Handy–Bessis bounds for the well 0.1x⁴ − 0.1x² + 4x

A particle on the whole line has H = p² + V, with V = 0.1x⁴ − 0.1x² + 4x and ħ = 2m = 1. Bound the lowest level, E₀.

Bounds, including derived ones, are rounded outwards (lower ones down, upper ones up). Widths come from the printed numbers.

The lowest state has no node, so μₜ = ∫xᵗψ dx are the moments of a positive measure. For a test function h, (H − E)h = R with
  R = −h″ + (0.1x⁴ − 0.1x² + 4x − E)h.
At E = E₀, ∫Rψ dx = 0. Taking h = xᵗ gives
  0.1μₜ₊₄ − 0.1μₜ₊₂ + 4μₜ₊₁ − Eμₜ − t(t − 1)μₜ₋₂ = 0
With μ₀ = 1, in terms of E, μ₁, μ₂ and μ₃,
  μ₄ = 10E − 40μ₁ + μ₂
  μ₅ = 10Eμ₁ − 40μ₂ + μ₃
  μ₆ = 20 + 10E − 40μ₁ + μ₂ + 10Eμ₂ − 40μ₃
  μ₇ = −400E + 1660μ₁ + 10Eμ₁ − 80μ₂ + μ₃ + 10Eμ₃

Their Hankel matrix must be positive. For instance,
  μ₂μ₄ − μ₃² = 10Eμ₂ − 40μ₁μ₂ + μ₂² − μ₃² ≥ 0
Where that fails, some h has R > 0, which the integral above forbids at E₀. At E = −6.2,
  h = x⁴ + 9x³ + 25x² + 23x + 15
  h″ = 12x² + 54x + 50
  R = 0.1x⁸ + 0.9x⁷ + 2.4x⁶ + 5.4x⁵ + 41.2x⁴ + 153.5x³ + 233.5x² + 148.6x + 43
R is positive, with minimum 1.1 at x ≈ −2.21. As h > 0 too, the local energy E + R/h exceeds E, and E₀ > −6.2 (Barta).
At E = −4,
  h = x⁶ + 13x⁵ + 57x⁴ + 90x³ + 36x² + 54x + 45
  h″ = 30x⁴ + 260x³ + 684x² + 540x + 72
  R = 0.1x¹⁰ + 1.3x⁹ + 5.6x⁸ + 11.7x⁷ + 53.9x⁶ + 276.4x⁵ + 558.9x⁴ + 238.6x³ − 328.5x² − 144x + 108
R is positive, with minimum 3.6 at x ≈ −1.20. Here h changes sign at x ≈ −3.47 and −0.775. Kept only where h < 0, so that hR < 0, the test function is a trial state of energy below E, so E₀ < −4.
The table has the best bounds found as more moments are used, each with an exactly checked h. Diagonalization guides the search for E. The interval's width is relative to the first excitation energy, E₁ − E₀ ≈ 3.14.

moments up to | matrix size | E₀ | width | seconds
x⁴ | 3 | ≥ −7.0 | — | 0.02
x⁶ | 4 | ≥ −7.0 | — | 0.03
x⁸ | 5 | ≥ −6.0 | — | 0.03
x¹⁰ | 6 | [−5.9, −4.2] | 0.54 | 0.04
x¹² | 7 | [−5.56, −4.85] | 0.23 | 0.04
x¹⁴ | 8 | [−5.39, −5.07] | 0.10 | 0.05
x¹⁶ | 9 | [−5.37, −5.244] | 0.040 | 0.06
x²⁰ | 11 | [−5.299, −5.276] | 0.0073 | 0.08
x²⁴ | 13 | [−5.2859, −5.2821] | 0.0012 | 0.1
x²⁸ | 15 | [−5.28470, −5.28412] | 1.8×10⁻⁴ | 0.2
x³² | 17 | [−5.284578, −5.284490] | 2.8×10⁻⁵ | 0.2
x⁴⁰ | 21 | [−5.2845323, −5.2845305] | 5.7×10⁻⁷ | 0.4

Any positive factor may multiply both the measure and the test function, which changes the recursion. With moments up to x¹⁶, and factors scaled to the diagonalized state's size:

factor | E₀ | width
exp(−0.02x²) | [−5.36, −5.252] | 0.034
exp(−0.05x²) | [−5.35, −5.255] | 0.030
exp(−0.14x²) | [−5.302, −5.250] | 0.017

With the factor exp(−0.14x²),
  R = −h″ + 0.56xh′ + (0.1x⁴ − 0.1784x² + 4x + 0.28 − E)h
  0.1μₜ₊₄ − 0.1784μₜ₊₂ + 4μₜ₊₁ + [0.28(2t + 1) − E]μₜ − t(t − 1)μₜ₋₂ = 0
At E = −5.6,
  h = x⁶ + 8x⁵ + 20x⁴ + 20x³ + 25x² + 14x + 13
  h′ = 6x⁵ + 40x⁴ + 80x³ + 60x² + 50x + 14
  h″ = 30x⁴ + 160x³ + 240x² + 120x + 50
  R = 0.1x¹⁰ + 0.8x⁹ + 1.8216x⁸ + 4.5728x⁷ + 40.172x⁶ + 147.272x⁵ + 209.24x⁴ + 88.7024x³ − 11.3192x² + 22.16x + 26.44
R is positive, with minimum 2.5 at x ≈ −2.35. Also h > 0, so E₀ > −5.6.
At E = −5.1,
  h = x⁸ + 12x⁷ + 50x⁶ + 80x⁵ + 42x⁴ + 40x³ + 33x² + 110x + 47
  h′ = 8x⁷ + 84x⁶ + 300x⁵ + 400x⁴ + 168x³ + 120x² + 66x + 110
  h″ = 56x⁶ + 504x⁵ + 1500x⁴ + 1600x³ + 504x² + 240x + 66
  R = 0.1x¹² + 1.2x¹¹ + 4.8216x¹⁰ + 9.8592x⁹ + 53.14x⁸ + 301.328x⁷ + 696.8072x⁶ + 322.264x⁵ − 1021.1472x⁴ − 1205.224x³ + 142.1152x² + 601.4x + 186.86
R is positive, with minimum 2.7 at x ≈ −1.76. Here h changes sign at x ≈ −3.79 and −0.461, so E₀ < −5.1.

moments up to | E₀ with this factor | width | seconds
x⁴ | ≥ −7.1 | — | 0.02
x⁶ | [−6.4, 3.2] | 3.1 | 0.03
x⁸ | [−6.2, −3.8] | 0.76 | 0.03
x¹⁰ | [−5.49, −4.2] | 0.41 | 0.02
x¹² | [−5.49, −5.15] | 0.11 | 0.03
x¹⁴ | [−5.35, −5.21] | 0.045 | 0.03
x¹⁶ | [−5.302, −5.250] | 0.017 | 0.05
x²⁰ | [−5.2866, −5.2799] | 0.0021 | 0.08
x²⁴ | [−5.2851, −5.28425] | 2.7×10⁻⁴ | 0.1
x²⁸ | [−5.28461, −5.284501] | 3.5×10⁻⁵ | 0.2
x³² | [−5.2845352, −5.284523] | 3.9×10⁻⁶ | 0.2
x⁴⁰ | [−5.28453137, −5.28453121] | 5.1×10⁻⁸ | 0.4

E₀ is concave in the coefficient of x⁴ in V, with slope ⟨x⁴⟩. The same method gives E₀ ≥ −5.3680337 at 0.097 and E₀ ≥ −5.2043056 at 0.103. The chords to E₀ ≤ −5.28453121 at 0.1 put ⟨x⁴⟩ in [26.7, 27.9], and diagonalization gives 27.3.

Let E* be the lowest level for V = 0.1x⁴ − 0.05x² + 4x. With test functions exp(−0.14x²) h,
  R = −h″ + 0.56xh′ + (0.1x⁴ − 0.1284x² + 4x + 0.28 − E)h
  0.1μₜ₊₄ − 0.1284μₜ₊₂ + 4μₜ₊₁ + [0.28(2t + 1) − E]μₜ − t(t − 1)μₜ₋₂ = 0
  μ₄ = −2.8 + 10E − 40μ₁ + 1.284μ₂
  μ₅ = −8.4μ₁ + 10Eμ₁ − 40μ₂ + 1.284μ₃
  μ₆ = (1025300 + 802500E − 3210000μ₁ − 771959μ₂ + 625000Eμ₂ − 2500000μ₃)/62500
At E = −6.2,
  h = x⁴ + 500x² + 300
  h′ = 4x³ + 1000x
  h″ = 12x² + 1000
  R = 0.1x⁸ + 49.8716x⁶ + 4x⁵ − 25.48x⁴ + 2000x³ + 3749.48x² + 1200x + 944
R is positive, with minimum 58 at x ≈ −2.18. Also h > 0, so E* > −6.2.
At E = −3,
  h = x⁴ + x³ − 6x² + 6x + 3
  h′ = 4x³ + 3x² − 12x + 6
  h″ = 12x² + 6x − 12
  R = 0.1x⁸ + 0.1x⁷ − 0.7284x⁶ + 4.4716x⁵ + 10.5904x⁴ − 19.8104x³ − 14.7852x² + 29.04x + 21.84
R is positive, with minimum 1.9 at x ≈ −0.838. Here h changes sign at x ≈ −3.29 and −0.363, so E* < −3.
Moments up to x⁴⁰ put E* in [−5.05479869, −5.05479855], and E* − E₀ in [0.22973252, 0.22973282].